Spin conditions in density-matrix bounds: CoCl, (8e, 6o)

The bond length is set to 2.07 Å. H is the Coulomb Hamiltonian of 8 electrons in the 6 natural orbitals of a CASSCF/cc-pVDZ solution, averaged equally over ³B₂ and ⁵B₁, with 18 inner orbitals (10 a₁, 4 b₁, 4 b₂) kept full. This finite model is defined by its integrals in double precision, and its lower bounds say nothing about the continuum.

Orbitals (C2v labels; main atomic weights):
1 (a₁), 2 (a₂): Co 3dδ
3 (b₁), 4 (b₂): Co 3dπ
5 (a₁): σ on Co; Co 3d 49%, Co 4s 44%
6 (a₁): σ on Co; Co 3d 46%, Co 4s 39%

The determinant Φ with occupations |211220⟩ and unpaired spins up lies at −1840.8192 hartree. E is H's lowest triplet eigenvalue, in millihartree (mEh) from there, and −E will be called the correlation energy. How much does each way of imposing the spin tighten the lower bound, and can the bounds order the triplet and the quintet of this H?

Energy bounds are rounded outwards (lower ones down, upper ones up). The gaps and percentages that follow come from the printed numbers.

⟨H⟩ is linear in the one- and two-electron density matrices (the moments), so its minimum under conditions that every state obeys is a lower bound, here certified in interval arithmetic. The minimizing moments are called the optimum. With annihilators a, occupations n = a†a and their total N, ⟨B†B⟩ ≥ 0 for any linear combination B of monomials aa (D), a†a† (Q) or a†a (G). For aaa (T1) or a†aa (T2), the three-electron terms cancel in ⟨B†B + BB†⟩ ≥ 0. T2′ is ⟨B†B + CC†⟩ ≥ 0, where C is of type a†aa and B adds single annihilators to it.

Full CI (28 ³B₂ functions) gives a state Ψ with the leading weights |211220⟩ 0.234, |122120⟩ 0.234, |211211⟩ 0.149, |122111⟩ 0.149, |211202⟩ 0.117, |122102⟩ 0.117 and occupations 1.500, 1.500, 1.500, 1.500, 1.234, 0.766. With such a weight, Φ may lie well above the Hartree–Fock determinant, which would make relative gaps look smaller. Another triplet has practically the same energy, so an optimum may resemble a mixture of states more than Ψ. Ψ proves E ≤ −137.995 and is numerically exact, so a lower bound's gap to that is its own slack. The lowest singlet (¹A₂, led by |212210⟩ 0.419, |212201⟩ 0.301) is at most −58.3 and the lowest quintet (⁵B₁, led by |212111⟩ 0.500, |121211⟩ 0.500) is at most −158.649.

With only ⟨X(N − 8)⟩ = 0, for X = 1 or a†a, every spin is admitted, so the quintet caps the bound at −158.649. ⟨X(S_z − 1)⟩ = 0 admits every S ≥ 1, so the quintet caps that bound at −158.649. ⟨S²⟩ = 2 on spin-averaged moments admits mixtures, such as 2/3 singlet and 1/3 quintet (2/3×0 + 1/3×6 = 2). Those trial states give 2/3×(−58.3) + 1/3×(−158.649) ≈ −91.7, which is above E, so this mixture does no harm. One can also fix ⟨S²⟩ together with any S_z of the triplet. In the top component, S_z = 1, which is Ψ's and has 5 ↑ and 3 ↓ electrons, ⟨S₋S₊⟩ = 2 − 1×2 = 0, so ⟨XS₊⟩ = 0 as well.

Lower bounds on E, with gaps over the correlation energy:
imposed | moments | DQG | DQG+T1 | DQG+T1+T2′ | seconds | ⟨S²⟩ at DQG
no spin | 120 | −185.5 (34%) | −185.5 (34%) | −164.3 (19%) | 0.03/0.05/0.3 | 6.00
S², averaged | 120 | −165.4 (20%) | −165.4 (20%) | −143.10 (3.7%) | 0.04/0.06/0.2 | 2.00
S_z = 1 alone | 276 | −185.5 (34%) | −184.0 (33%) | −159.2 (15%) | 0.1/0.2/1.2 | 6.00
S², S_z = 0 | 276 | −165.2 (20%) | −164.6 (19%) | −142.81 (3.5%) | 0.1/0.2/0.9 | 2.00
S², S_z = 1, S₊ | 276 | −157.72 (14%) | −144.06 (4.4%) | −138.003 (0.0058%) | 0.09/0.2/1.4 | 2.00

The top component closes 28% of the averaged DQG gap. In a true triplet, the projection theorem gives that component's n↑, n↓ = n/2 ± 1/2 ⟨s·S⟩ for an orbital with occupation n and spin s. At the DQG optima (uncertified):
orbital | n↑, n↓ in Ψ | top component | averaged n | averaged ⟨s·S⟩ | implied n↑, n↓
1 | 0.960, 0.540 | 0.953, 0.501 | 1.436 | 0.373 | 0.905, 0.532
2 | 0.960, 0.540 | 0.953, 0.501 | 1.436 | 0.373 | 0.905, 0.532
3 | 0.965, 0.535 | 0.958, 0.497 | 1.405 | 0.686 | 1.046, 0.360
4 | 0.965, 0.535 | 0.958, 0.497 | 1.405 | 0.686 | 1.046, 0.360
5 | 0.692, 0.542 | 0.685, 0.589 | 1.390 | −0.091 | 0.650, 0.741
6 | 0.458, 0.308 | 0.492, 0.415 | 0.929 | −0.028 | 0.451, 0.479
No triplet has n₃↑ = 1.046 or n₄↑ = 1.046.

With S_z = 1 alone, the DQG optimum breaks ⟨XS₊⟩ = 0 for X = a†₆↓a₆↑.
term of XS₊ | Ψ | that optimum
a†₁↑a†₆↓a₆↑a₁↓ | −0.038 | 0.126
a†₂↑a†₆↓a₆↑a₂↓ | −0.038 | 0.126
a†₃↑a†₆↓a₆↑a₃↓ | −0.036 | 0.116
a†₄↑a†₆↓a₆↑a₄↓ | −0.036 | 0.116
a†₅↑a†₆↓a₆↑a₅↓ | 0.075 | 0.163
n₆↓ − n₆↑n₆↓ | 0.075 | 0.215
sum | 0.002 (0 before rounding) | 0.862

Even in the top component, the DQG optimum violates T1, for example on orbitals 1, 2 [Co 3dδ], 3, 4 [Co 3dπ] and 5 [σ on Co]. Take B₁ = a₅↓a₂↓a₁↓ and B₂ = a₅↓a₄↓a₃↓ (braces are anticommutators).
rounded mean of | Ψ | DQG
{B₁†, B₁} = n₁↓n₂↓n₅↓ + (1−n₁↓)(1−n₂↓)(1−n₅↓) = 1 − n₁↓ − n₂↓ − n₅↓ + n₁↓n₂↓ + n₁↓n₅↓ + n₂↓n₅↓ | 0.000 | 0.061
{B₂†, B₂} = n₃↓n₄↓n₅↓ + (1−n₃↓)(1−n₄↓)(1−n₅↓) | 0.000 | 0.056
{B₁†, B₂} = [n₅↓ + (1−n₅↓)]a†₁↓a†₂↓a₄↓a₃↓ = a†₁↓a†₂↓a₄↓a₃↓ | 0.000 | −0.092
In the last column the cross term's size exceeds the Cauchy–Schwarz limit √(0.061×0.056) = 0.058. For B = B₁ + B₂, ⟨B†B + BB†⟩ = 0.061 + 0.056 − 2×0.092 = −0.067, against 0.000 in Ψ. Alone, this 2×2 block gives E ≥ −157.15, closing 2.9% of the gap.

There too, the DQG optimum violates T2, for example on orbitals 1, 2 [Co 3dδ], 3, 4 [Co 3dπ] and 6 [σ on Co]. Take B₁ = a†₆↑a₄↓a₃↓ and B₂ = a†₆↑a₂↓a₁↓.
rounded mean of | Ψ | DQG
{B₁†, B₁} = n₃↓n₄↓(1−n₆↑) + (1−n₃↓)(1−n₄↓)n₆↑ = n₆↑ + n₃↓n₄↓ − n₃↓n₆↑ − n₄↓n₆↑ | 0.000 | 0.146
{B₂†, B₂} = n₁↓n₂↓(1−n₆↑) + (1−n₁↓)(1−n₂↓)n₆↑ | 0.000 | 0.005
{B₁†, B₂} = [(1−n₆↑) + n₆↑]a†₃↓a†₄↓a₂↓a₁↓ = a†₃↓a†₄↓a₂↓a₁↓ | 0.000 | −0.092
In the last column the cross term's size exceeds the Cauchy–Schwarz limit √(0.146×0.005) = 0.027. For B = B₁ + 2B₂, ⟨B†B + BB†⟩ = 0.146 + 4×0.005 − 4×0.092 = −0.202, against 0.000 in Ψ. Alone, this 2×2 block gives E ≥ −156.91, closing 4.1% of the gap.

With averaged moments, the DQG optimum violates T1, for example on orbitals 5, 6 [σ on Co]. Take B₁ = a₆↑a₅↓a₅↑ and B₂ = a₆↓a₆↑a₅↑.
rounded mean of | averaged Ψ | DQG
{B₁†, B₁} = n₅↑n₅↓n₆↑ + (1−n₅↑)(1−n₅↓)(1−n₆↑) = 1 − n₅↑ − n₅↓ − n₆↑ + n₅↑n₅↓ + n₅↑n₆↑ + n₅↓n₆↑ | 0.0001 | 0.1066
{B₂†, B₂} = n₅↑n₆↑n₆↓ + (1−n₅↑)(1−n₆↑)(1−n₆↓) | 0.0001 | 0.0541
{B₁†, B₂} = −[n₅↑n₆↑ − (1−n₅↑)(1−n₆↑)]a†₅↓a₆↓ = (1 − n₅↑ − n₆↑)a†₅↓a₆↓ | 0.0000 | 0.0766
In the last column the cross term's size exceeds the Cauchy–Schwarz limit √(0.1066×0.0541) = 0.0759. For B = 2B₁ − 3B₂, ⟨B†B + BB†⟩ = 4×0.1066 + 9×0.0541 − 12×0.0766 = −0.0059, against 0.0013 in the averaged Ψ.

The quintet is bounded with averaged moments and ⟨S²⟩ = 6. With the top component's bounds and the two trial energies, that encloses its height above the triplet.
conditions | quintet ≥ | at least | at most
DQG | −185.5 | −185.5 − (−137.995) = −47.505 | −158.649 − (−157.72) = −0.929
DQG+T1 | −185.5 | −185.5 − (−137.995) = −47.505 | −158.649 − (−144.06) = −14.589
DQG+T1+T2′ | −164.20 | −164.20 − (−137.995) = −26.205 | −158.649 − (−138.003) = −20.646
DQG proves that the quintet is the lower of the two in these orbitals, and the last rung pins the splitting to a width of 5.559, or 27% of the trial energies' difference.